Seven quantum particles joined as a network of 11 bonds: bounds from springs

Seven distinguishable particles of mass 1 move in the one-dimensional continuum at zero total momentum. They are bonded along 14, 15, 24, 25, 26, 27, 34, 35, 36, 37, 45, and H = Σpᵢ²/2mᵢ + Σ_bonds v(r), with ħ = 1. Bound the ground-state energy E for v = √r and v = r^(3/2).

Bounds are rounded outwards (lower ones down, upper ones up), and the constants in their formulas in the safe direction. Percentages come from the printed numbers.

If the kinetic energy is at least Σap², with each p conjugate to its bond, then E is at least the sum of the lowest levels e(a) of ap² + v. The naive split divides each particle's 1/2m equally among its bonds. Any springs kr²/2 on the bonds give a split that wastes nothing: if their ground state has ⟨r²⟩ = (1/2)D on a bond, then a = kD²/2 and p = Σₗ⟨rₗ·r⟩pₗ/⟨r²⟩ (optimized Hall–Post). In the tables D, a and e are rounded down in turn, and sums count each bond of a row. For k = 1 the normal modes' z = ω² solve (z − 2)(z − 4)(z − 5)(z³ − 11z² + 34z − 28) = 0, and are 1.32, 2, 3.36, 4, 5, 6.32, so Σω = ΣD ≈ 11.15.
bonds | naive a | D | a
14, 15 | 1/4 + 1/8 = 3/8 | 1.065071 | 0.567188
24, 25, 34, 35 | 1/8 + 1/8 = 1/4 | 0.944903 | 0.446420
26, 27, 36, 37 | 1/8 + 1/4 = 3/8 | 1.085383 | 0.589028
45 | 1/8 + 1/8 = 1/4 | 0.894427 | 0.399999

For v = √r, scaling gives e(a) ≥ 1.05961 a^(1/5). The best springs obey k ∝ 1/D^(3/4), solved by iteration (0.07 s) and rounded.
bond | naive e | e at k = 1 | tuned k | D | a | e
14 (×2) | 0.870 | 0.94600 | 0.85 | 1.14069 | 0.55299 | 0.94121
24 (×4) | 0.803 | 0.90176 | 0.95 | 0.97988 | 0.45607 | 0.90563
26 (×4) | 0.870 | 0.95317 | 0.83 | 1.18053 | 0.57836 | 0.94969
45 | 0.803 | 0.88218 | 1 | 0.91766 | 0.42104 | 0.89127
Summing over bonds gives E ≥ 9.235 (naive), 10.19390 (k = 1) and 10.19497 (tuned k). Parabolas α + 0.84 kr²/2 that touch v lie above it, so envelope theory gives Σα + (1/2)Σω ≤ 7.216 + 5.250 × √0.84, and E ≤ 12.028. A Gaussian with variances sD has ⟨H⟩ ≤ 1.3125/s + 9.2042 s^(1/4), so E ≤ 10.284 at s = 0.638. Write it as exp(−ρ²/4s). Any function of this hyperradius ρ sees at most −0.87500∇² + 6.0722 √ρ in 6 dimensions, the operator that reproduces those terms, so E ≤ 10.258.
Thus 10.19497 ≤ E ≤ 10.258. Relative to the best upper bound, the three splits fall short by 10%, 0.62% and 0.61%, and the envelope misses by 17%. Tuning the springs closes 2% of the gap left at k = 1.

For v = r^(3/2), scaling gives e(a) ≥ 1.00118 a^(3/7). The best springs obey k ∝ 1/D^(1/4), solved by iteration (0.05 s) and rounded.
bond | naive e | e at k = 1 | tuned k | D | a | e
14 (×2) | 0.6575 | 0.785175 | 0.95 | 1.088012 | 0.562290 | 0.782262
24 (×4) | 0.5526 | 0.708601 | 0.99 | 0.953323 | 0.449868 | 0.710942
26 (×4) | 0.6575 | 0.797992 | 0.95 | 1.110524 | 0.585800 | 0.796115
45 | 0.5526 | 0.676030 | 1 | 0.900754 | 0.405678 | 0.680126
Summing over bonds gives E ≥ 6.7080 (naive), 8.272752 (k = 1) and 8.272878 (tuned k). Parabolas α + 1.99 kr²/2 that touch v lie above it, so envelope theory gives Σα + (1/2)Σω ≤ 1.2978 + 5.4816 × √1.99, and E ≤ 9.0306. A Gaussian with variances sD has ⟨H⟩ ≤ 1.3704/s + 9.6682 s^(3/4), so E ≤ 8.2849 at s = 0.386. Functions of its hyperradius see at most −0.91360∇² + 2.5995 ρ^(3/2) in 6 dimensions, so E ≤ 8.2810.
Thus 8.272878 ≤ E ≤ 8.2810. Relative to the best upper bound, the three splits fall short by 19%, 0.10% and 0.098%, and the envelope misses by 9.1%. Tuning the springs closes 2% of the gap left at k = 1.